Proving the ground-state spin of a seven-site cluster with nine bonds as the repulsion varies

The seven sites have one orbital each, and the nine bonds are 1–2–…–7, 1–5, 2–7 and 4–6. The Hamiltonian is H = −t Σ hᵢⱼ + U Σ nᵢ↑nᵢ↓, where hᵢⱼ = Σσ (c†ᵢσ cⱼσ + h.c.) hops along a bond. Here t = 1, so energies are in units of t.

E(S) is the finite model's lowest energy with five electrons and total spin S. Which spin is lowest at each point of 2 ≤ U ≤ 8?

Lower bounds are rounded down, intervals where the spin is proved are rounded inwards, and those that contain a crossing outwards. Percentages come from the printed intervals.

The one-electron levels are −2.655, −1.211, −0.618 (twice), 1.618 (twice) and 1.866, so five free electrons leave an open shell, with one in the two orbitals at −0.618. Values on a grid prove nothing in between, but each E is a minimum of functions linear in U, and so is concave. It therefore lies above the chord through any two lower bounds, between their points, and below the straight line ⟨H(U)⟩ of any one trial state, whose slope is that state's number of doubly occupied sites. The lower bounds below come from verified Cholesky factorizations (the numbers of multiplets are 490 for S = 1/2 and 224 for S = 3/2; 0.7 s in all), and the lines from the lowest state at each point, rounded upwards.

U | E(1/2) ≥ | line above E(1/2) | E(3/2) ≥ | line above E(3/2) | other spins ≥
2 | −6.9661 | −7.9737 + 0.5039U | −6.8319 | −7.5928 + 0.3806U | −3.4843
3.5 | −6.3586 | −7.4901 + 0.3234U | −6.3422 | −7.311 + 0.2769U | −3.4843
3.9 | −6.2361 | −7.3681 + 0.2903U | −6.2361 | −7.2262 + 0.2539U | −3.4843
4 | −6.2074 | −7.3384 + 0.2828U | −6.2110 | −7.2047 + 0.2485U | −3.4843
4.5 | −6.0747 | −7.195 + 0.249U | −6.0933 | −7.0971 + 0.2232U | −3.4843
6 | −5.7606 | −6.8156 + 0.1759U | −5.8063 | −6.7852 + 0.1632U | −3.4843
8 | −5.4721 | −6.4157 + 0.118U | −5.5361 | −6.427 + 0.1114U | −3.4843

The lines above E(3/2) from U = 6 and 8 meet at U ≈ 6.915, at a height of −5.6567. The nearest rival chord, under E(1/2), is at −5.6286 there and clears both ends too, so S = 3/2 on that whole interval. Between U = 3.5 and 3.9, the chord under E(3/2) minus the line −7.4901 + 0.3234U above E(1/2) goes from 0.0160 to −0.00726, which gives S = 1/2 from 3.5 up to 3.775. Between U = 4.5 and 4, the chord under E(1/2) minus the line −7.0971 + 0.2232U above E(3/2) goes from 0.0180 to −0.0031, which gives S = 3/2 from 4.5 down to 4.074. The points were chosen one at a time, each near the middle of a long stretch that was still open. Using every interval's chords and the lines from its two ends, they decide this much:

point added | proved | share of the range left open
2 and 8 | S = 1/2 on (2, 2.46); S = 3/2 on (7.54, 8) | 85%
4 | S = 1/2 on (2, 2.69); S = 3/2 on (3.98, 4.05) and (7.13, 8) | 73%
6 | S = 1/2 on (2, 2.69); S = 3/2 on (3.98, 4.13) and (5.25, 8) | 40%
3.5 | S = 1/2 on (2, 3.81); S = 3/2 on (3.94, 4.13) and (5.25, 8) | 21%
4.5 | S = 1/2 on (2, 3.81); S = 3/2 on (3.94, 8) | 2.2%
3.9 | S = 1/2 on (2, 3.893); S = 3/2 on (3.904, 8) | 0.18%

The doublet and the quartet cross somewhere in 3.893 ≤ U ≤ 3.904. At U = 3.9 their lines' slopes are 0.2903 and 0.2539, so raising U favours the quartet.